Consistent marginals for the spin-(1, ½) Ising chain with a field along z

Each cell n ∈ ℤ has spins aₙ and bₙ of lengths 1 and ½ (ħ = 1), and

H = Σₙ [−aˣₙbˣₙ − bˣₙaˣₙ₊₁ − 0.75 (aᶻₙ + bᶻₙ)].

Bound the ground-state energy per cell, e, by requiring a cluster's density matrix to look translation invariant.

Gaps and percentages come from the printed, rounded numbers, unless stated otherwise.

On the consecutive sites a₁, b₁, a₂, b₂, a₃ (written a₁…a₃), sharing each term equally among its copies gives

K = −(1/2) (aˣ₁bˣ₁ + aˣ₂bˣ₂ + bˣ₁aˣ₂ + bˣ₂aˣ₃) − (1/4) (aᶻ₁ + aᶻ₂ + aᶻ₃) − (3/8) (bᶻ₁ + bᶻ₂),

whose translates add up to H. The sectors of K begin at −1.381402 for even parity of the number of steps down from all spins up and −1.349 for odd. So e ≥ −1.38141 (bounds are verified and rounded outwards). Averaged over translations, the true state has the same reduced density matrix (marginal) on a₁b₁a₂ and a₂b₂a₃, and minimizing ⟨K⟩ under that condition raises the bound to −1.3619. To see what matters, each row below requires one more operator to have the same mean on all its copies in the cluster. Each was picked for its gain and simplicity, from up to 13 tried at that step.

operator | copies' means in the previous optimal density matrix | e ≥ | part of the full gain so far | lost if only this row is dropped (from unrounded values)
aᶻₙ | 0.82, 0.63, 0.82 | −1.3677 | 70% | 7%
aʸₙbʸₙ | −0.110, −0.071 | −1.3659 | 79% | 3%
(aˣₙ)² | 0.753, 0.722, 0.746 | −1.3642 | 88% | 4%
bʸₙaʸₙ₊₁ | −0.066, −0.094 | −1.3630 | 94% | 3%
(aᶻₙ)² | 0.781, 0.787, 0.781 | −1.3625 | 97% | 0.4%
aˣₙbˣₙ(aˣₙ₊₁)² | 0.233, 0.230 | −1.3625 | 97% | 0.9%
(aˣₙ)²bˣₙaˣₙ₊₁ | 0.229, 0.233 | −1.3623 | 98% | 0.9%

The multipliers of these conditions add terms that cancel between translates. Rounded, they give the certificate

K′ = −0.5 aˣ₁bˣ₁ − 0.5 aˣ₂bˣ₂ − 0.5 bˣ₁aˣ₂ − 0.5 bˣ₂aˣ₃ − 0.05 aᶻ₁ − 0.65 aᶻ₂ − 0.05 aᶻ₃ − 0.375 bᶻ₁ − 0.375 bᶻ₂ − 0.05 aʸ₁bʸ₁ + 0.05 aʸ₂bʸ₂ + 0.1 (aˣ₁)² − 0.2 (aˣ₂)² + 0.1 (aˣ₃)² + 0.05 bʸ₁aʸ₂ − 0.05 bʸ₂aʸ₃ − 0.05 (aᶻ₁)² + 0.1 (aᶻ₂)² − 0.05 (aᶻ₃)² + 0.1 aˣ₁bˣ₁(aˣ₂)² − 0.1 aˣ₂bˣ₂(aˣ₃)² − 0.1 (aˣ₁)²bˣ₁aˣ₂ + 0.1 (aˣ₂)²bˣ₂aˣ₃.

The sectors of K′ begin at −1.36314 for even parity and −1.349 for odd. So e ≥ −1.3632. The last row's −1.3623 uses the multipliers before rounding, and the full −1.3619 uses all the conditions, in separate certificates.

Matrix-product states of bond dimension χ give e ≤ −1.3491 (χ = 2) and −1.3492 (χ = 4 to 32). The best product state found has −1.3350, so the correlation energy is about 0.0142. The table's three lower bounds impose no condition, equal means for the terms of H, and equal marginals. The gap from the third to −1.3492 is given relative to the correlation energy.

best cluster tried of each length | states | no condition | terms of H | marginals | gap | time
a₁b₁a₂ | 18 | −1.392 | −1.392 | −1.392 | 301% | 0.01 s
a₁…b₂ | 36 | −1.423 | −1.371 | −1.371 | 154% | 0.02 s
a₁…a₃ | 108 | −1.38141 | −1.363 | −1.3619 | 89% | 0.05 s
a₁…b₃ | 216 | −1.392 | −1.3581 | −1.3579 | 61% | 0.2 s
b₁…b₄ | 432 | −1.371 | −1.3556 | −1.3555 | 44% | 3 s

Hence −1.3555 ≤ e ≤ −1.3492. The lower bound comes from the marginals on b₁…b₄, by a separate certificate that is not printed. On b₁…b₄, operators outside H close 2% of the gap left at −1.3556.

uncertified mean (a selection) | optimum on 5 spins | on 7 | trial state
aˣₙbˣₙ | 0.300 | 0.303 | 0.316
bˣₙaˣₙ₊₁ | 0.300 | 0.303 | 0.316
aᶻₙ | 0.731 | 0.717 | 0.693
bᶻₙ | 0.286 | 0.282 | 0.264
aʸₙbʸₙ | −0.075 | −0.067 | −0.052
(aˣₙ)² | 0.742 | 0.748 | 0.761
bʸₙaʸₙ₊₁ | −0.075 | −0.067 | −0.052
(aᶻₙ)² | 0.781 | 0.769 | 0.749

The optimum has entropy under 0.01 bits on a₁…a₃ but 0.88 on a₁b₁a₂, a drop that no translation-invariant state can have. On b₁…b₄ the drop is 0.92 bits.

With coefficient g on O = aᶻₙ + bᶻₙ, equal marginals within a₁…b₃ and freshly optimized trial states with χ ≤ 16 give:

g | e ≥ | e ≤ | product state | gap | ⟨O⟩ at the optimum | in the trial state
−0.375 | −1.087338 | −1.087281 | −1.086612 | 8.5% | 0.464 | 0.463
−0.75 | −1.3579 | −1.3492 | −1.3350 | 61% | 1.007 | 0.957
−1.125 | −1.8144 | −1.8110 | −1.7270 | 4.0% | 1.350 | 1.365
−1.5 | −2.33904 | −2.33828 | −2.25000 | 0.86% | 1.431 | 1.434
−2.25 | −3.432061 | −3.431966 | −3.375000 | 0.17% | 1.473 | 1.473